Temple and Schur bounds for Cr₃Fe as a centred triangle

Site 1 is Fe³⁺ (s = 5/2); sites 2, 3, 4 are Cr³⁺ (s = 3/2). H = Σ J Sᵢ·Sⱼ over 6 bonds (model values, cm⁻¹):
J = 24 on 1–4
J = 22 on 1–3
J = 16 on 1–2, 2–3, 2–4, 3–4
Bound E(S), the lowest energy of total spin S, and find the ground state's spin.

Bounds are rounded outwards (lower ones down, upper ones up), and the terms of Schur's sum are rounded up. Errors and differences come from the printed numbers.

With S(…) summing spins, H is H₀ = 16 S₃·S₄ + 22 S₁·S(3,4) + 16 S(1,3,4)·S₂ plus V = 2 S₁·S₄. If S(3,4) and S(1,3,4) have spins a and b, H₀ has Kambe's levels ε = −3 a(a+1) + 3 b(b+1) + 8 S(S+1) − 186.25. Also 2 S₁·S₄ ≥ −2×(3/2)×(5/2 + 1) = −10.5.

By Weyl, a sector's nth level is at least its nth ε − 10.5; ρ is this bound for n = 2. Its first Kambe state has ⟨H⟩ = η ≥ E, where each bond of V adds J × projection factors × the dot product of the groups it joins. V's squared elements w to other states follow from 6j symbols, and only nonzero ones are listed. Temple gives E ≥ η − Σw/(ρ − η) if η < ρ. The Schur complement gives E ≥ L if L < ρ and Σ w/(ε − 10.5 − L) ≤ η − L.

S = 0, 3 multiplets: (a, b) = (3, 3/2) at ε = −211, (2, 3/2) at −193, (1, 3/2) at −181.
  η = −211 + 2×(1/2)×(−17/2) = −219.5, and ρ = −203.5.
  To (2, 3/2) at −193: w = 2²×8/5 = 6.4
  Temple: E ≥ −219.5 − 6.4/16 ≥ −219.900.
  Schur: L = −219.891 works, as 6.4/16.391 ≤ 0.3905 ≤ 0.391.

S = 1, 9 multiplets: (a, b) = (3, 1/2) at ε = −204, (3, 3/2) at −195, (2, 1/2) at −186, (3, 5/2) at −180, …
  η = −204 + 2×(1/2)×(−10) = −214, and ρ = −205.5.
  To (2, 1/2) at −186: w = 2²×7/16 = 1.75
  Temple: E ≥ −214 − 1.75/8.5 ≥ −214.206.
  Schur: L = −214.1 works, as 1.75/17.6 ≤ 0.0995 ≤ 0.1.

Diagonalization certifies −219.8056 ≤ E(0) ≤ −219.8055. Errors from that upper end, relative to η − E ≈ −219.5 + 219.8055 = 0.3055, with Schur and Ritz keeping the lowest Kambe states exactly:
  Weyl: ≥ −221.5 (555%)
  Temple: ≥ −219.900 (31%)
  1 state: ≥ −219.891 (28%), ≤ −219.5 (100%)
  2 states: ≥ −219.8068 (0.43%), ≤ −219.8004 (1.7%)
Second-order perturbation theory, −219.5 − 6.4/18 ≈ −219.856, is too low by 17% of η − E.

For other spins Weyl gives E(2) ≥ −182.5 from (3, 1/2), E(3) ≥ −125.5 from (3, 3/2), E(4) ≥ −46.5 from (3, 5/2), and no less for the rest. So S = 0 is lowest, by between −214.1 + 219.8055 = 5.7055 and −214 + 219.8056 = 5.8056 cm⁻¹.